Sturmian bounds for H₆⁵⁺ as a flat double fork

Nucleus 1 (charge 1) is at (0,0,1); nucleus 2 (charge 1) is at (0,0,−1); nuclei 3,4 (charge 1) are at height z = 3, 1.25 from the z axis, at azimuths 0° and 180°; nuclei 5,6 (charge 1) are at height z = −3, 1.25 from the z axis, at azimuths 0° and 180°. They are held fixed. An electron in ℝ³, at distances r₁, …, r₆ from them, has H = −½Δ − 1/r₁ − … − 1/r₆ in atomic units. We enclose its ground energy E.

Bounds are rounded outwards (lower ones down, upper ones up), and the ratios Mv/v up for E's lower bound and down for its upper one. Gaps and percentages of −E come from the printed bounds.

The point group D₂h makes the sites within {1,2} and {3–6} equivalent. The table gives the distances Rᵢⱼ, the potential of the other charges Zⱼ, and ⟨H⟩ (rounded up) in each nucleus's own 1s orbital. Distances, overlaps and matrices are shown rounded, but used unrounded.
site | to 1 | to 2 | to 3 | to 4 | to 5 | to 6 | Σ Zⱼ/Rᵢⱼ | 1s energy
1 | 0 | 2 | 2.36 | 2.36 | 4.19 | 4.19 | 1.83 | −2.27
3 | 2.36 | 4.19 | 0 | 2.5 | 6 | 6.5 | 1.38 | −1.86
Site 1 gives E ≤ −2.27, and merging all 6 units of charge gives E ≥ −18.

In the inner product of −½Δ + k²/2, k/rᵢ = Σₙ Pᵢₙ/n, where Pᵢₙ projects on the n² Sturmians of shell n about site i (hydrogen orbitals, all with exponent k). So H ≥ −k²/2 exactly when K = Σ ZᵢPᵢₙ/n is at most k (Birman–Schwinger). Past shell N, replacing 1/n by 1/(N+1) raises K and gives a lower bound on E, while replacing it by 0 gives an upper bound. As Σₙ Pᵢₙ = 1, either leaves a finite matrix.

For N = 1, K ≤ 3 + ½Σ ZᵢPᵢ₁, and that sum's nonzero eigenvalues are those of Mᵢⱼ = S(Rᵢⱼ)Zⱼ, with the overlap S(R) = (1+kR)e^(−kR). For a positive v, the top one lies between the least and greatest (Mv)ᵢ/vᵢ (Collatz–Wielandt). At k = 3.55, S(2) = 0.0067, S(2.36) = 0.0022, S(2.5) = 0.0014 and the rest are under 0.0005. With v = 1 the greatest ratio is 1.012. So K ≤ 3 + 1.012/2 ≤ 3.55, and E ≥ −6.30125.
For the upper bound, K ≥ Σ ZᵢPᵢ₁. At k = 1.4, S(2) = 0.231, S(2.36) = 0.158, S(2.5) = 0.136, S(4.19) = 0.019, S(6) = 0.0021 and S(6.5) = 0.0011. Here are M, with its columns summed over equivalent sites, and a v:
M | 1,2 | 3–6 | v | Mv/v
1 | 1.231 | 0.356 | 2 | 1.408
3 | 0.178 | 1.139 | 1 | 1.494
So K reaches 1.408 ≥ 1.4, and E ≤ −0.98.

More shells, with k tuned, give these bounds in interval arithmetic. Only functions invariant under D₂h are needed, as the ground state is positive.
N | functions | tail 6/(N+1) | lower | upper | gap/(−E) | time
1 | 2 | 3 | −6.15 | −1.01 | 213% | 20 ms
2 | 7 | 2 | −3.65 | −1.38 | 94% | 10 ms
3 | 17 | 3/2 | −2.84 | −1.75 | 45% | 10 ms
4 | 33 | 6/5 | −2.58 | −2.02 | 23% | 20 ms
6 | 90 | 6/7 | −2.45 | −2.31 | 5.8% | 30 ms
8 | 190 | 2/3 | −2.423 | −2.384 | 1.6% | 50 ms
12 | 567 | 6/13 | −2.414 | −2.403 | 0.46% | 0.3 s
16 | 1260 | 6/17 | −2.4116 | −2.4068 | 0.20% | 1.8 s
18 | 1755 | 6/19 | −2.4111 | −2.4077 | 0.14% | 3.3 s
From N = 12 to 18 the gap falls like N^−2.9. The upper bound passes site 1's −2.27 by N = 6. An uncertified Ritz calculation in 294 Gaussians gives −2.4099.

A cut only misprices the weight beyond it. Here, uncertified, are the N = 18 trial state's weights ⟨Pᵢₙ⟩ in percent, the Gaussians' ⟨1/rᵢ⟩ = −∂E/∂Zᵢ, and the same derivative of the N = 2 lower bound.
site | n=1 | 2 | 3 | 4 | 5 | 6 | n>6 | ⟨1/rᵢ⟩ | at N=2
1 | 35.9 | 26.3 | 19.0 | 11.8 | 4.0 | 1.3 | 1.7 | 0.816 | 1.53
3 | 2.3 | 6.4 | 16.0 | 23.4 | 20.1 | 13.4 | 18.4 | 0.344 | 0.942
So ⟨−½Δ⟩ ≈ −2.410 + 2×0.816 + 4×0.344 ≈ 0.60. Cutting only some sites from 12 shells to 2 drops the lower bound from −2.414 to −3.364 for {3–6} (39% of −E) and −2.502 for {1,2} (3.7%).

Changing the charge of {3–6}, at N = 12:
charge | E
0.25 | [−1.4237, −1.4191]
0.5 | [−1.7473, −1.7407]
0.75 | [−2.0760, −2.0676]
1 | [−2.414, −2.403]
1.25 | [−2.773, −2.755]
1.5 | [−3.188, −3.141]
E is concave in it, with slope −4⟨1/r₃⟩. So the chords from 1 to 0.5 and 1.25 prove 0.32 ≤ ⟨1/r₃⟩ ≤ 0.370.